Four spin-½ fermions in a lattice of three wells, in one dimension

Four spin-½ fermions (ħ = m = 1) move in the continuum between hard walls at x = ±6, in the potential v(x) = −0.25 cos(πx/2). They have the softened dipolar repulsion w(r) = 2/(r² + 0.5625)^(3/2). E is the lowest singlet, and E′ the lowest triplet.

Bounds, including those on w, one-particle levels and Onsager's cost, are rounded outwards (lower ones down, upper ones up). Gaps come from the printed numbers.

The lowest one-particle levels are:
orbital | free wavenumber | energy to first order in v | certified at least
1 | (1/12)π | 0.034 + 0 | 0.006
2 | (1/6)π | 0.137 + 0 | 0.094
3 | (1/4)π | 0.308 − 0.125 | 0.177
4 | (1/3)π | 0.548 + 0 | 0.577
5 | (5/12)π | 0.857 + 0 | 0.870
Dropping w gives E ≥ 2 × 0.006 + 2 × 0.094 = 0.200, and w ≥ w(12) ≥ 0.001 for each of six pairs raises that to 0.206.

Onsager: w is positive definite, so the four particles with countercharges 0.4, 0.4, 0.4 and 0.4 at −4.25, −1.25, 1.25 and 4.25 have energy ≥ 0, self-terms included. In place of their repulsion, v gains 0.4w(|x + 4.25|) + 0.4w(|x + 1.25|) + 0.4w(|x − 1.25|) + 0.4w(|x − 4.25|), at a cost of ½(4 + 0.4² + 0.4² + 0.4² + 0.4²)w(0) + 0.16w(2.5) + 0.32w(3) + 0.32w(5.5) + 0.16w(8.5) ≤ 11.043. The new levels give E ≥ 2 × 0.910 + 2 × 0.951 − 11.043 = −7.321, worse than dropping w.

A preliminary trial state gives E ≤ 1.58. Bazley's inequality w ≥ P[P(w + c)⁻¹P]⁻¹P − c holds for any projection P and shift c > 0. If P keeps the orbital products with energy under the cutoff 1.58 + 6c, all others stay at or above 1.58, and a finite matrix gives the bound. Projected singly, the pairs in the orbitals (1,1,2,2), even or odd under exchange, would trade means for harmonic means:
pair | number | ⟨w⟩ | 1/⟨1/(w + 0.02)⟩ − 0.02
(1,1) even | 1 | 0.894 | 0.076
(1,2) odd | 3 | 0.436 − 0.378 ≈ 0.058 | 0.019
(1,2) even | 1 | 0.436 + 0.378 ≈ 0.814 | 0.080
(2,2) even | 1 | 0.899 | 0.030
First order is about 0.200 + 0.894 + 3 × 0.058 + 0.814 + 0.899 ≈ 2.981. The cutoff 1.7 keeps 42 singlets and gives 1.177. The best trial state's main configurations in the first eight orbitals have these uncertified weights.
orbitals | energy | in that matrix's lowest state | in the best trial state
(1,1,2,2) | 2 × 0.006 + 2 × 0.094 = 0.200 | 0.4709 | 0.4053
(1,1,3,3) | 2 × 0.006 + 2 × 0.177 = 0.366 | 0.3291 | 0.1402
(1,2,3,4) | 0.006 + 0.094 + 0.177 + 0.577 = 0.854 | 0.0257 | 0.0897
(2,2,4,4) | 2 × 0.094 + 2 × 0.577 = 1.342 | 0.0145 | 0.0453
(1,1,3,5) | 2 × 0.006 + 0.177 + 0.870 = 1.059 | 0.0338 | 0.0451
(3,3,4,4) | 2 × 0.177 + 2 × 0.577 = 1.508 | 0.0082 | 0.0383
(1,2,4,5) | 0.006 + 0.094 + 0.577 + 0.870 = 1.547 | 0.0072 | 0.0373
all others | – | 0.1106 | 0.1988

Rayleigh–Ritz gives upper bounds, and gaps are relative to w's effect, 1.28.
c | cutoff | states | lower | upper | gap | time
0.02 | 1.7 | 42 | 1.17 | 1.66 | 38% | 0.12 s
0.2 | 2.78 | 118 | 1.41 | 1.53 | 9.4% | 0.19 s
0.5 | 4.58 | 342 | 1.459 | 1.480 | 1.6% | 0.38 s
1 | 7.58 | 991 | 1.4713 | 1.4754 | 0.32% | 1.5 s
So 1.4713 ≤ E ≤ 1.4754. The trial state has ⟨Σw⟩ ≈ 0.695 and largest natural occupations 1.490, 1.263, 0.720, 0.369.

The same method encloses the other states.
state | bound without w | main orbitals and weight | lower | upper | minus E
lowest triplet | 0.283 | (1,1,2,3), 53% | 1.4795 | 1.4849 | [0.0041, 0.0136]
lowest quintet | 0.854 | (1,2,3,4), 92% | 1.5352 | 1.5372 | [0.0598, 0.0659]
The ratio of the quintet's excitation energy to the triplet's lies in [4.3, 16.1].

Other repulsions give:
w | E | E′ − E (≥ 0 by Lieb–Mattis)
0.2/(r² + 0.5625)^(3/2) | [0.4367, 0.4430] | [0.0422, 0.0541]
0.5/(r² + 0.5625)^(3/2) | [0.701, 0.718] | [0.015, 0.048]
1/(r² + 0.5625)^(3/2) | [1.030, 1.049] | [0.001, 0.040]
3/(r² + 0.5625)^(3/2) | [1.7770, 1.7836] | [0, 0.0150]